A moment hierarchy for spins 3/2 on a polyhedron of 14 triangles and 3 quadrilaterals

All 12 sites have spin s = 3/2. H = Σ J Sᵢ·Sⱼ over 27 bonds:
J = 1 on the path 1–2–…–12, 1–3, 1–8, 1–10, 2–4, 2–8, 3–5, 3–12, 4–6, 4–7, 5–11, 5–12, 6–9, 7–9, 8–10, 9–11, 10–12
It has 1.7×10⁷ states and 6 site symmetries. Enclose its ground-state energy E₀.

Bounds are rounded outwards (lower ones down, upper ones up). Gaps and percentages come from the printed bounds.

Luttinger–Tisza. As a matrix, J + diag(μ) ⪰ 0 for μ = 2.2 on {1,2,6,7,11,12} and 2.79 on {3,4,5,8,9,10}. Then H + ½Σ μSᵢ² is a sum of squares, and E₀ ≥ −½Σ μ s(s+1) = −½(6×2.2×3.75 + 6×2.79×3.75) ≥ −56.138. With s² instead, unentangled states have ⟨H⟩ ≥ −33.683.

Or split H into solvable pieces and their symmetry images, and add up the minima. S(A) sums the spins on the sites A:
  0.5 S(1,12)·S(3,10) ≥ −0.5×3×(3 + 1) = −6; likewise S(2,7)·S(4,8) and S(5,9)·S(6,11)
  0.25 S(1,2,3)² ≥ 0.25×(1/2)×(3/2) = 0.1875; likewise S(1,2,8)², S(4,6,7)², S(5,11,12)², S(6,7,9)² and S(10,11,12)²
  0.25 S(1,8,10)² ≥ 0.25×(1/2)×(3/2) = 0.1875; likewise S(2,3,4)², S(3,5,12)², S(4,5,6)², S(7,8,9)² and S(9,10,11)²
  0.25 S(3,4,5)² ≥ 0.25×(1/2)×(3/2) = 0.1875; likewise S(8,9,10)²
Pairs in several pieces get their full J: 2×0.5 = 1 on 1–2, 1–3, 1–8, 1–10, 3–4 (and pairs equivalent by symmetry). Subtract the squares' s(s+1) terms, 10.5×3.75 = 39.375. So E₀ ≥ −3×6 + 6×0.1875 + 6×0.1875 + 2×0.1875 − 39.375 = −54.75. Luttinger–Tisza's optimum would make 0.5 S(1,12)·S(3,10) ≈ −6.49, below its minimum.

From above, couple spins of sizes a and b to c (a ⊗ b → c), step by step. In a coupled state Sᵢ acts as gᵢS(A) (projection theorem), with g = 1 at first. Joining A to B adds the energy K times the product S(A)·S(B), where K = Σ J gᵢgⱼ over the bonds between them:
  Align S(1,4,12) to 9/2: g = 1/3.
  Align S(2,7,10) to 9/2: g = 1/3.
  Align S(5,9) to 3: g = 1/2.
  Align S(6,11) to 3: g = 1/2.
  S(1,4,12) with S₃, 9/2 ⊗ 3/2 → 3: product (12 − 24.75 − 3.75)/2 = −8.25, K = 3×1×(1/3) = 1, energy −8.25; g scales by (24.75 − 8.25)/12 = 11/8 and −3/8.
  S(5,9) with S(6,11), 3 ⊗ 3 → 0: product (0 − 12 − 12)/2 = −12, K = 4×1×(1/2)×(1/2) = 1, energy −12.
  S(1,3,4,12) with S(2,7,10), 3 ⊗ 9/2 → 3/2: product (3.75 − 12 − 24.75)/2 = −16.5, K = 5×1×(1/3)×(11/24) + 1×(−3/8)×(1/3) = 23/36, energy −253/24; g scales by (12 − 16.5)/3.75 = −6/5 and 11/5.
  S(1,2,3,4,7,10,12) with S₈, 3/2 ⊗ 3/2 → 0: product (0 − 3.75 − 3.75)/2 = −3.75, K = 1×(−11/20) + 3×1×(11/15) = 1.65, energy −6.1875.
So E₀ ≤ −8.25 − 12 − 253/24 − 6.1875 = −1775/48, with S = 0.

Matrix-product states of spin 0 keeping 10, 30, 100 and 300 multiplets (4 s) certify E₀ ≤ −40.030, −41.155, −41.295 and −41.297. From below, minimize ⟨H⟩ over moments that obey ⟨O†O⟩ ≥ 0 for O in a growing span of operators, and two commutator conditions that any ground state meets. Quadratics are Sᵢ·Sⱼ, Sᵢ×Sⱼ and the symmetric traceless tensors SᵢᵃSⱼᵇ (also with i = j). Gaps are relative to the best trial energy, −41.297:
  the identity and the 12 spins, which is Luttinger–Tisza with the best μ (14 moments, <0.1 s): E₀ ≥ −55.922, gap 35%
  + quadratics on the 27 bonds (217 moments, 0.1 s): E₀ ≥ −42.744, gap 3.5%
  + quadratics on 60 pairs within distance 2 (408 moments, 0.5 s): E₀ ≥ −42.118, gap 2.0%
  + quadratics on all 66 pairs (408 moments, 0.5 s): E₀ ≥ −42.106, gap 2.0%
  + ⟨[H, Sᵢ·Sⱼ×Sₖ]⟩ = 0 (408 moments, 0.4 s): E₀ ≥ −42.070, gap 1.9%
  + ⟨[O†, [H, O]]⟩ ≥ 0 (408 moments, 2 s): E₀ ≥ −41.916, gap 1.5%
So −3.4930 ≤ E₀/12 ≤ −3.4414. Entanglement gains at least −33.683 + 41.297 = 7.614, and the enclosure's width, 0.619, is 8.1% of that.

The quadratics gain 13.816 in reaching −42.106. That bound falls to −43.552 (10% of the gain lost) without Sᵢ·Sⱼ, falls to −50.450 (60% of the gain lost) without Sᵢ×Sⱼ and barely changes without the tensors.

Uncertified mean ⟨Sᵢ·Sⱼ⟩ in the last relaxation (trial state in brackets), for 42 of the 66 pairs:
  distance 1: −1.28 (−1.27) on 3 pairs like 1–2, −2.50 (−2.52) on 6 pairs like 1–3, −0.15 (−0.04) on 6 pairs like 1–8, −2.43 (−2.44) on 6 pairs like 1–10, −1.26 (−1.25) on 6 pairs like 3–4
  distance 2: 1.75 (1.71) on 6 pairs like 1–4, 0.14 (0.15) on 6 pairs like 1–5
  distance 3: −1.22 (−1.18) on 3 pairs like 1–6
The pieces' gap of 33% arises as the trial state's unrounded correlations give 0.5 S(1,12)·S(3,10) ≈ −5.0 against −6, 0.25 S(1,2,3)² ≈ 0.90 against 0.1875, 0.25 S(1,8,10)² ≈ 0.95 against 0.1875 and 0.25 S(3,4,5)² ≈ 0.93 against 0.1875.

With ⟨H⟩ at most the trial energy, quadratics and commutators certify that in any ground state ⟨Sᵢ·Sⱼ⟩, averaged over the 6 pairs like 1–8, is in [−0.85, 0.49], which leaves its sign open. Likewise S(S+1) ≤ 2.7, so the total spin is at most 1.